First hole band in a continuum model of twisted bilayer MoSe₂ at 4.5°, with a 2 meV bias

Take a moiré period of 4.2 nm and a mass of 0.6 mₑ, rounded so that a wave p = (h, j), in reciprocal vectors 60° apart, costs 189|p|² = 189(h² + hj + j²) meV. Summing over g = (1, 0), (−1, 1), (0, −1), and with illustrative couplings, one valley's holes see −30 Σ cos(g·r + 108°) + 1 in layer 1 and −30 Σ cos(g·r − 108°) − 1 in layer 2. Tunnelling out of layer 2 multiplies by −9 Σ exp(iq·r), over q = (−1/3, −1/3), (2/3, −1/3), (−1/3, 2/3). Bloch vector k has p = k + G + K in layer 1 and k + G − K in layer 2, with K = (1/3, 1/3). G is any reciprocal vector. With bands E₁(k) ≤ E₂(k) ≤ …, bound the first one's width W and the gap Δ = min E₂ − max E₁, and test whether the band is topological.

Bounds not marked as approximate are rounded outwards (lower ones down, upper ones up), scaled squared distances up and margins down. Percentages and bounds on W and Δ come from the printed numbers.

The potential is at least −89.1 and the tunnelling at most 27 in norm, so H ≥ 189|p|² − 116.1. Using that on the waves beyond a cutoff, in the Schur complement, gives a lower matrix to set against Ritz's. At Γ and ±K, combine each wave with its turns by 120°, which takes (1, 0) to (−1, 1), and by 240°, weighted by 1, ωᵐ and ω²ᵐ, with ω = exp(2πi/3). H conserves this rotation index m, and the waves with |p|² ≤ 1/3 give these small matrices:

k | m | layer: diagonal entry | size of coupling | lowest level ≤ | with more waves
Γ | 0 | 1: 63 + 1 − 30 cos 108° ≈ 73.27; 2: 63 − 1 − 30 cos 108° ≈ 71.27 | 18 | 54.3 | [53.0, 53.1]
Γ | 1 | 1: 63 + 1 − 30 cos 228° ≈ 84.07; 2: 63 − 1 − 30 cos 228° ≈ 82.07 | 9 | 74.1 | [68.1, 68.2]
Γ | 2 | 1: 63 + 1 − 30 cos 348° ≈ 34.66; 2: 63 − 1 − 30 cos 348° ≈ 32.66 | 9 | 24.7 | [21.4, 21.5]
K | 0 | 1: 63 + 1 − 30 cos 108° ≈ 73.27; 2: −1 | 9√3 | −4.1 | [−11.5, −11.4]
K | 1 | 1: 63 + 1 − 30 cos 348° ≈ 34.66 | – | 34.7 | [28.5, 28.6]
K | 2 | 1: 63 + 1 − 30 cos 228° ≈ 84.07 | – | 84.1 | [78.6, 78.7]
−K | 0 | 1: 1; 2: 63 − 1 − 30 cos 108° ≈ 71.27 | 9√3 | −2.3 | [−9.6, −9.5]
−K | 1 | 2: 63 − 1 − 30 cos 348° ≈ 32.66 | – | 32.7 | [26.6, 26.7]
−K | 2 | 2: 63 − 1 − 30 cos 228° ≈ 82.07 | – | 82.1 | [76.6, 76.7]

In the whole zone |k| ≤ 1/√3, and one lower matrix serves for all levels below 36 if the omitted waves lie higher:

waves | omitted waves at least | upper − lower for E₁ and E₂ at the corners
24 | 189(√(13/3) − 1/√3)² − 116.1 ≈ 312 | up to about 0.67
42 | 189(√(19/3) − 1/√3)² − 116.1 ≈ 595 | up to about 0.010

The rotations and a mirror with complex conjugation leave 1/6 of the zone, a triangle with corners Γ = (0, 0), K′ = (2/3, −1/3) and K = (1/3, 1/3) (K′ is equivalent to −K). Cut it into cells, and let μ ≤ E₁ be the lower matrix's least eigenvalue. For any point c, μ − 189|k − c|² is concave in k, so its least value at the corners bounds the whole cell. With rounded entries, four triangles give E₁ ≥ −17.3:

corners | μ there | c | 189 × squared distance to c | least difference
Γ, (1/3, −1/6), (1/6, 1/6) | 21.4, 3.2, 1.5 | (0.24, 0.02) | 11.9, 5.0, 3.1 | −1.8
(1/6, 1/6), (1/3, −1/6), K | 1.5, 3.2, −11.5 | (0.33, 0.16) | 4.9, 20.0, 5.8 | −17.3
(1/3, −1/6), (1/2, 0), K | 3.2, −1.7, −11.5 | (0.33, 0.16) | 20.0, 5.2, 5.8 | −17.3
(1/3, −1/6), K′, (1/2, 0) | 3.2, −9.6, −1.7 | (0.63, −0.25) | 13.3, 1.0, 8.9 | −10.6

From above, freeze each cell's lowest state at its centre. Its energy is convex in k, so the corners prove E₁ ≤ 30.6:

corners | frozen state's energy there
Γ, (1/6, −1/12), (1/6, 1/6) | 28.5, 20.1, 10.6
(1/6, −1/12), (1/3, −1/6), (1/6, 1/6) | 18.0, 9.5, 14.8
(1/6, 1/6), (1/3, −1/6), K | 2.3, 27.3, −7.6
(1/3, −1/6), K′, K | 7.1, 1.1, 30.6

E₂ is bounded from below like E₁, after adding to the lower matrix a large multiple of the projector on the centre's lowest state, which has rank one. Conversely, E₁ ≤ −11.415 at K, E₁ ≥ 21.445 at Γ and E₂ ≤ 10.282 at about (0.505, −0.010), found by the bisection below, so Δ ≤ −11.163 and W ≥ 32.860. The slack is the distance to that, as a share of it. Now bisect the worst cell repeatedly, each half keeping its parent's bound if that is better. Here the corner values and distances aren't rounded.

triangles, at most | min E₁ ≥ | max E₁ ≤ | min E₂ ≥ | W ≤ | slack | time
4 | −17.1 | 30.6 | 5.3 | 47.7 | 45% | 0.1 s
16 | −11.43 | 21.55 | 8.94 | 32.98 | 0.37% | 0.6 s
64 | −11.422 | 21.446 | 10.271 | 32.868 | 0.024% | 1.6 s

So 32.860 ≤ W ≤ 32.868 and −11.175 ≤ Δ ≤ −11.163 meV. The bands overlap in energy, so these bounds don't show that band 1 is separate, or decide its Chern number.

As the bias (half of which is added to layer 1, and half taken from the last layer) varies from its 2 meV, these are the lowest state's m and the least margin by which it lies below the next:

bias | Γ | K | −K
0 | 2, by 12 | 0, by 38 | 0, by 38
5 | 2, by 13 | 0, by 42 | 0, by 33
15 | 2, by 19 | 0, by 52 | 0, by 23
40 | 2, by 36 | 0, by 77 | 0, by 0.44
80 | 2, by 39 | 0, by 116 | 1, by 28

So bands 1 and 2 touch at −K between 40 and 80.